Certified bond orders and spin correlations of a C₁₂H₁₂ hydrocarbon with one square in the Hubbard model

The molecule is C₁₂H₁₂, with the SMILES C=CC=CC=C1C(=C)C(=C)C1=C. Its 12 carbons, numbered in that order, have one π orbital each, and the 12 bonds are 1–2–…–8, 9–10, 11–12, 6–11, 7–9 and 9–11. The Hamiltonian is H = −t Σ hᵢⱼ + U Σ nᵢ↑nᵢ↓, where hᵢⱼ = Σσ (c†ᵢσ cⱼσ + h.c.) hops along a bond. Here t = 1 and U = 1, so energies are in units of t.

Consider the lowest state of this finite lattice model with 12 π electrons and total spin S = Sᶻ = 0, or the equal mixture if there are several. We bound its expectation values of 12 local operators X, such as h₉,₁₀, n₁↑n₁↓ and S₉·S₁₀. A bond's order is ⟨hᵢⱼ⟩/2.

Bounds are rounded outwards (lower ones down, upper ones up). Ratios and percentages come from the printed numbers.

The Hückel levels are ±2.439, ±1.749, ±1.192, ±1, ±0.703 and ±0.280, so 12 free electrons close a shell below a gap of 0.560. Atom by atom, the frontier orbitals are (0.41, 0.11, −0.38, −0.22, 0.32, 0.31, −0.11, −0.41, 0.07, 0.25, −0.11, −0.41) at −0.280 and (0.41, −0.11, −0.38, 0.22, 0.32, −0.31, −0.11, 0.41, −0.07, 0.25, −0.11, 0.41) at 0.280. A Lanczos vector of spin 0 over 853,776 determinants shows that the lowest singlet has ⟨H⟩ ≤ −11.9896, against −11.7251 for the best determinant found, a correlation energy of 0.2645. So that singlet's ⟨X⟩ lies between the least and greatest values over all moments that obey its ceiling on ⟨H⟩, make ⟨A†B⟩ a positive semidefinite matrix, and have ⟨A†Z⟩ = 0 for Z = Σnᵢ − 12 and the total Sᶻ and S⁺. They are also invariant under spin rotations, particle–hole conjugation and the symmetry (7↔11, 8↔12). A and B run over 1, cᵢσ, nᵢ, nᵢ↑nᵢ↓, cᵢ↑cᵢ↓ and the spins Sᵢ and the families below, together with adjoints, spin-rotated images and i ↔ j.

level | added | moments | ⟨H⟩ ≥ | room under the ceiling | room/correlation energy | seconds for all X
1 | nᵢ↓cᵢ↑ on the 12 atoms | 296 | −12.1769 | 0.1873 | 71% | 2.1
2 | Sᶻᵢcⱼ↑ + S⁻ᵢcⱼ↓ on the 12 bonds | 524 | −12.0765 | 0.0869 | 33% | 4.2
3 | Sᶻᵢcₖ↑ + S⁻ᵢcₖ↓ on the 14 pairs i, k two bonds apart; c†ᵢσ cⱼσ′ and cᵢσ cⱼσ′ on the 12 bonds; nᵢcⱼ↑ on the 12 bonds | 1673 | −12.0297 | 0.0401 | 15% | 68
4 | stationarity conditions, ⟨[H, A†B]⟩ = 0, true of any eigenstate, for A and B of the form cᵢ↑ or nᵢ↓cᵢ↑ | 1727 | −12.0292 | 0.0396 | 15% | 78

Each end of each interval on ⟨X⟩ has its own verified certificate.

X | free electrons | level 1 | level 2 | level 3 | level 4 | symmetry-averaged trial state
h₁₂ | 1.715 | [1.10, 1.93] | [1.32, 1.87] | [1.449, 1.819] | [1.557, 1.727] | 1.680
h₂₃ | 1.000 | [0.45, 1.52] | [0.62, 1.37] | [0.736, 1.243] | [0.897, 1.086] | 0.979
h₃₄ | 1.493 | [0.82, 1.78] | [1.08, 1.70] | [1.235, 1.639] | [1.339, 1.534] | 1.474
h₄₅ | 1.093 | [0.54, 1.62] | [0.72, 1.46] | [0.824, 1.326] | [0.976, 1.192] | 1.069
h₇₉ | 0.693 | [0.37, 1.00] | [0.47, 0.91] | [0.543, 0.841] | [0.650, 0.743] | 0.685
h₉,₁₀ | 1.725 | [1.15, 1.91] | [1.36, 1.86] | [1.486, 1.808] | [1.574, 1.725] | 1.684
h₉,₁₀ − h₇₉ | 1.032 | [0.22, 1.53] | [0.49, 1.37] | [0.667, 1.252] | [0.836, 1.073] | 0.999
n₁↑n₁↓ | 0.250 | [0.05, 0.35] | [0.103, 0.275] | [0.132, 0.243] | [0.163, 0.210] | 0.192
n₆↑n₆↓ | 0.250 | [0.08, 0.34] | [0.139, 0.284] | [0.167, 0.260] | [0.186, 0.248] | 0.217
S₁·S₃ | 0.000 | [−0.61, 0.61] | [−0.30, 0.54] | [−0.045, 0.083] | [−0.037, 0.077] | 0.024
S₇·S₉ | −0.045 | [−0.54, 0.54] | [−0.162, 0.019] | [−0.103, −0.011] | [−0.097, −0.016] | −0.053
S₉·S₁₀ | −0.279 | [−0.62, 0.62] | [−0.47, −0.21] | [−0.425, −0.260] | [−0.366, −0.313] | −0.346

Level 1 proves that bond 9–10 has a higher order than 7–9. Level 3 proves that the interaction lowers ⟨n₁↑n₁↓⟩. Level 4 proves that the interaction lowers ⟨S₉·S₁₀⟩ and that the interaction lowers ⟨n₆↑n₆↓⟩. No level proves that the spins on atoms 1 and 3 are ferromagnetically correlated, as in the trial state. Subtracting level 4's intervals of h₉,₁₀ and h₇₉ would give [0.831, 1.075], 1.03 times as wide as bounding the difference itself. Stationarity narrows the intervals by 11% for S₁·S₃ up to 69% for h₇₉.

A worse trial state raises the ceiling. At level 3 the interval for h₇₉ then grows like this:

ceiling raised by | room | interval | width/√room
0 | 0.0401 | [0.543, 0.841] | 1.5
0.04 | 0.0801 | [0.478, 0.897] | 1.5
0.1 | 0.1401 | [0.404, 0.957] | 1.5
0.6 | 0.6401 | [0.048, 1.198] | 1.4

From the first row to the third, the width goes as the room to the power 0.49, near the ½ expected if the least energy at fixed ⟨X⟩ is quadratic in ⟨X⟩.